The best shape of cluster for the Kondo lattice model on the square bilayer at n = 1

Spin-½ electrons move on an infinite two-dimensional lattice with sites A and B in each cell. Each site i also has a localized spin ½, labelled i′. Each cell's bonds, with the far end's cell offset in brackets, are of two types:
  α: A–A(1,0), B–B(1,0), A–A(0,1), B–B(0,1), with t = 1
  β (between the layers): A–B, with t = 1.5
Each site has five bonds.

  H = −Σ_bonds t T_ij + Σ_sites J_K S_i·S_i′,

with T_ij = Σ_σ (c†_iσ c_jσ + h.c.) and S_i the spin at i. Here J_K = 0.5. There is n = 1 electron per site, and e is the ground-state energy per site.

Which of these clusters of five sites gives the highest lower bound on e? Sites are named by position, so B10 is site B of cell (1,0).
  (a) A00 A01 B01 A02 A11
  (b) A00 B00 A01 A11 B11
  (c) A00 B00 A01 A10 A11
  (d) A00 B00 A01 B01 A10

Bounds are rounded outwards (lower ones down, upper ones up). Gaps come from the printed numbers.

Averaging a ground state over the lattice's symmetries keeps its energy and gives equivalent terms equal means. All sites are equivalent. So if a cluster operator h has the same total coefficient, for each type of term, as one cell of H, then 2e = ⟨h⟩, which is at least the lowest level λ of h over all sectors of particle number and Sᶻ. Particle–hole symmetry makes a chemical potential unnecessary. A cluster's means refer to the lowest state of h, or to a mixture if there are several. A cell has four α bonds and one β bond, so with the sites numbered as listed, equal weights are:
cluster | bonds | shape | weight of a bond (α, β) | of a site
(a) | α 12 24 25, β 23 | star | 4/3, 1 | 2/5
(b) | α 13 34, β 12 45 | path | 2, 1/2 | 2/5
(c) | α 13 14 35 45, β 12 | 4-ring, one dangling site | 1, 1 | 2/5
(d) | α 13 15 24, β 12 34 | 4-ring, one dangling site | 4/3, 1/2 | 2/5

Upper bounds come from trial states. Uncorrelated sites, filled at random so as to minimize just the on-site terms, have energy −0.375. A Fermi sea among frozen local spins (hardly any net spin) gives e ≤ −2.0723. Separate strips holding 3/5 of the bonds, in matrix-product states of bond dimension 50, give e ≤ −1.6738. A gap is the distance from a lower bound to −2.0723, relative to the energy −0.375 + 2.0723 = 1.6973 gained over the uncorrelated sites.

N lists the particle numbers in one optimal mixture, with uncertified probabilities.
cluster | equal weights | optimized weights | gap | N | seconds
(a) | −2.9381 | −2.7632 | 41% | 2 (0.14), 3 (0.13), 4 (0.14), 5 (0.18), 6 (0.14), 7 (0.13), 8 (0.14) | 3
(b) | −3.7332 | −3.6859 | 95% | 4 (0.08), 5 (0.84), 6 (0.08) | 2
(c) | −3.2965 | −3.0697 | 59% | 4 (0.433), 5 (0.164), 6 (0.403) | 3
(d) | −3.4015 | −3.1750 | 65% | 4 (0.224), 5 (0.625), 6 (0.151) | 19

Cluster (a) is best either way. More bonds do not settle it: (c) has 5, against 4 in (a). Reweighting helps (c) most, by 0.2268.

The weights of (b) round to
  h = −4(T_13 + T_34)/2 − 1.5(T_12 + T_45)/2 + (S_1·S_1′ + S_4·S_4′)/2.
With 0, 1, 2, … electrons the lowest levels are about 0.00, −3.06, −5.87, −6.75, −7.372, −7.372, −7.372, −6.75, −5.87, −3.06, 0.00. The proved minimum gives e ≥ −7.3717/2 ≥ −3.6859.

The weights of (c) round to
  h = −3.06(T_13 + T_14)/2 − 0.94(T_35 + T_45)/2 − 1.5 T_12 + 0.86 S_1·S_1′ + 0.02 S_2·S_2′ + 0.12 S_5·S_5′.
The levels are about 0.00, −3.02, −5.40, −5.81, −6.139, −6.139, −6.139, −5.81, −5.40, −3.02, 0.00. The proved minimum gives e ≥ −6.1394/2 = −3.0697.

For (a), h is the sum over rows of the coefficient times the average of the operators.
operators | equal share | mean at equal shares (uncertified) | optimized coefficient, rounded
S_i·S_i′, total 1:
  S_1·S_1′, S_4·S_4′, S_5·S_5′ | 3/5 | −0.49 | 0
  S_2·S_2′ | 1/5 | −0.01 | 1
  S_3·S_3′ | 1/5 | −0.40 | 0
The terms that leave no choice add −4(T_12 + T_24 + T_25)/3 − 1.5 T_23.
The levels are about 0.00, −3.15, −5.526, −5.526, −5.526, −5.526, −5.526, −5.526, −5.526, −3.15, 0.00. The proved minimum gives e ≥ −5.5263/2 ≥ −2.7632. Equal weights let ⟨S_2·S_2′⟩ exceed ⟨S_1·S_1′⟩ by 0.48, and the optimum brings both to about −0.04.

The gap 0.6909 of (a) splits among the terms of H by the difference of their uncertified means:
term | coefficient per site | mean in the bound | in the best trial state | part of the gap
T_ij on α bonds | −2 | 0.965 | 0.643 | 0.644
T_ij on β bonds | −0.75 | 1.085 | 1.026 | 0.044
S_i·S_i′ | 0.5 | −0.039 | −0.033 | 0.003

Two shapes can share H, each adding its own λ. Pairing (a) with (c) gains nothing at this precision. No other pair was tried.

Result: −2.7632 ≤ e ≤ −2.0723, a gap of 41%. The lower bound comes from cluster (a), as worked above.

With J_K set to zero, the optimized bounds become (a) −2.7538, (b) −3.6762, (c) −3.0607 and (d) −3.1667, so the lead is unchanged.